An off-centre donor in a parabolic well and a parallel magnetic field

The confinement has ω_x = 1, and B = 0.5 lies along z. In effective atomic units and without spin, H = ½(p + A)² + ½(x − 0.5)² − 1/r, with A = (0, ½x, 0). Enclose E, the lowest level with even parity under z → −z, in the 3D continuum.

Bounds, including intermediate ones, are rounded outwards (lower ones down, upper ones up). Gaps and percentages come from the printed numbers.

Expanded, H = H₀ − 1/r with H₀ = ½p² + 0.625x² − ½x + ½x p_y + 0.125. Its normal modes have Ω⁴ − 1.25Ω² = 0, or Ω = 0 and 1.118, and motion along z is free. So its spectrum in the sector starts at E₀ ≈ 0.5590.

By the diamagnetic inequality, 0.425(p + A)² − 1/r ≥ −0.5/0.85. The rest of H is at least 0.1972, so E ≥ −0.3911. Giving 0.315p² to the attraction puts its level n = 1 at −0.5/0.63. Then H₀ − 0.315p² has Ω⁴ − 0.4625Ω² = 0, or Ω = 0 and 0.68007; and a classical minimum of −63/680, so it's at least 0.2473. Together, E ≥ −0.5464. From above, the trial function e^(−λr) with nℓ, m = 1s, 0 has ⟨H⟩ = 0.5λ² − λ + 0.125 + 0.625/λ², and λ = 1.4 gives E ≤ 0.0239.

To prove E ≥ ε, show that H − ε has no negative eigenvalue. For a share t of the kinetic energy, write H − ε = [t(p² + λ²)/2 − 1/r] + W. The bracket is diagonal in the Sturmians, which are Coulomb functions with the common exponent λ and ⟨1/r⟩ = 1. Its entries are tλn − 1, with n = radial nodes + ℓ + 1, so only the first few are negative. If W ≥ 0, then W ≥ WP(PWP)⁻¹PW for any projector P (Aronszajn), and with P on a few Sturmians that leaves a finite matrix. For one function φ, with w = ⟨s, Wφ⟩ on each Sturmian s, the determinant changes sign, so that one negative eigenvalue is lifted, if ⟨φ, Wφ⟩ + Σw²/(tλn − 1) < 0. Sturmians left out of a table have w = 0.

Take t = 0.4, λ = 1.8 and ε = −0.27. Then H₀ − 0.2p² has Ω⁴ − 0.75Ω² = 0, or Ω = 0 and 0.86603; and a classical minimum of −0.025, so it's at least 0.40801. That is at least ε + tλ²/2 = 0.378, so W ≥ 0. For the single Sturmian φ with nℓ, m = 1s, 0,
  Wφ = [1.08/r − 1.225 + 0.625x² − ½x + ½x p_y]φ.
The table has each operator's element between s and φ at λ = 1. By scaling, w is their sum with the weights −1.225/1.8 ≈ −0.68056, 0.625/1.8³ ≈ 0.10717, −0.5/1.8² ≈ −0.15432 and 0.5/1.8 ≈ 0.27778, plus 1.08 for s = φ.
s (nℓ, m) | overlap | x² | x | x p_y | w | tλn − 1 | w²/(tλn − 1)
1s, 0 | 1 | 1 | 0 | 0 | 0.5066 | −0.28 | −0.9166
2s, 0 | −√2/2 | −3√2/2 | 0 | 0 | 0.2539 | 0.44 | 0.1465
2p, 1 | 0 | 0 | −1 | 0 | 0.1543 | 0.44 | 0.05411
2p, −1 | 0 | 0 | 1 | 0 | −0.1543 | 0.44 | 0.05411
3s, 0 | 0 | √3 | 0 | 0 | 0.1856 | 1.16 | 0.02970
3p, 1 | 0 | 0 | 1/2 | 0 | −0.07716 | 1.16 | 0.005132
3p, −1 | 0 | 0 | −1/2 | 0 | 0.07716 | 1.16 | 0.005132
3d, 2 | 0 | 3/2 | 0 | 1/2 | 0.2996 | 1.16 | 0.07738
3d, 0 | 0 | −√6/2 | 0 | 0 | −0.1313 | 1.16 | 0.01486
3d, −2 | 0 | 3/2 | 0 | −1/2 | 0.02187 | 1.16 | 4.1e-4
4s, 0 | 0 | −1/2 | 0 | 0 | −0.05359 | 1.88 | 0.0015
4d, 2 | 0 | −√6/4 | 0 | 0 | −0.06563 | 1.88 | 0.0023
4d, 0 | 0 | 1/2 | 0 | 0 | 0.05359 | 1.88 | 0.0015
4d, −2 | 0 | −√6/4 | 0 | 0 | −0.06563 | 1.88 | 0.0023
The last column and ⟨φ, Wφ⟩ = 0.5066 add up to −0.015 < 0. That lifts the bracket's only negative entry, so E ≥ −0.27.

Now P takes all Sturmians with n ≤ N. The upper bound is Rayleigh–Ritz's in the same shells, with its own λ, and both are checked in interval arithmetic.
N | functions | λ | t | lower | upper | gap/binding | seconds, given λ
1 | 1 | 1.7 | 0.44 | −0.252 | 0.03 | 0.39 | 0.02
2 | 4 | 1.4 | 0.54 | −0.220 | −0.068 | 0.21 | 0.02
3 | 10 | 2 | 0.316 | −0.187 | −0.129 | 0.081 | 0.03
5 | 35 | 2 | 0.307 | −0.1658 | −0.1552 | 0.015 | 0.05
7 | 84 | 2 | 0.3 | −0.1610 | −0.15861 | 0.0033 | 0.05
10 | 220 | 2.5 | 0.207 | −0.15948 | −0.159216 | 3.7e-4 | 0.8
14 | 560 | 2.5 | 0.207 | −0.159291 | −0.159277 | 1.9e-5 | 4
With E₀ ≈ 0.55901699, the binding energy obeys 0.718293 ≤ E₀ − E ≤ 0.718308, and relative gaps use its lower end. The earlier lower bounds fall short of the best upper one by 32% (diamagnetic inequality), 54% (shared kinetic energy) and 15% (one-function projection).

Perturbation theory from −1/2 adds 0.75 at first order, and −1075/768 (ℓ = 0), −0.5625 (ℓ = 1) and −131/96 (ℓ = 2) at second order. Its total, −3.08, is below the best lower bound by 407% of the binding energy.

Keeping only the lowest angular momenta, at N = 10 and the same λ, with t searched afresh:
max ℓ | its weight in ψ at N = 14 (uncertified) | lower | upper
0 | 0.9081 | −0.28 | −0.01
1 | 0.0534 | −0.224 | −0.087
2 | 0.0321 | −0.179 | −0.142
3 | 0.0032 | −0.170 | −0.1504
4 | 0.0025 | −0.1632 | −0.1566

The best Ritz function's moments (uncertified), with the first trial's in brackets, are ⟨1/r⟩ ≈ 1.18 (1.40), ⟨x²⟩ ≈ 0.451 (0.510), ⟨y²⟩ ≈ 0.731 (0.510), ⟨z²⟩ ≈ 0.776 (0.510), ⟨x⟩ ≈ 0.279 (0) and ⟨L_z⟩ ≈ 0.0178 (0).

Varying a factor on the confining frequencies:
factor | E₀ | binding at least | at most
0.3 | 0.2915 | 0.69900 | 0.69902
0.7 | 0.4301 | 0.70991 | 0.70995
1 | 0.5590 | 0.71829 | 0.71831
1.4 | 0.7433 | 0.72581 | 0.72602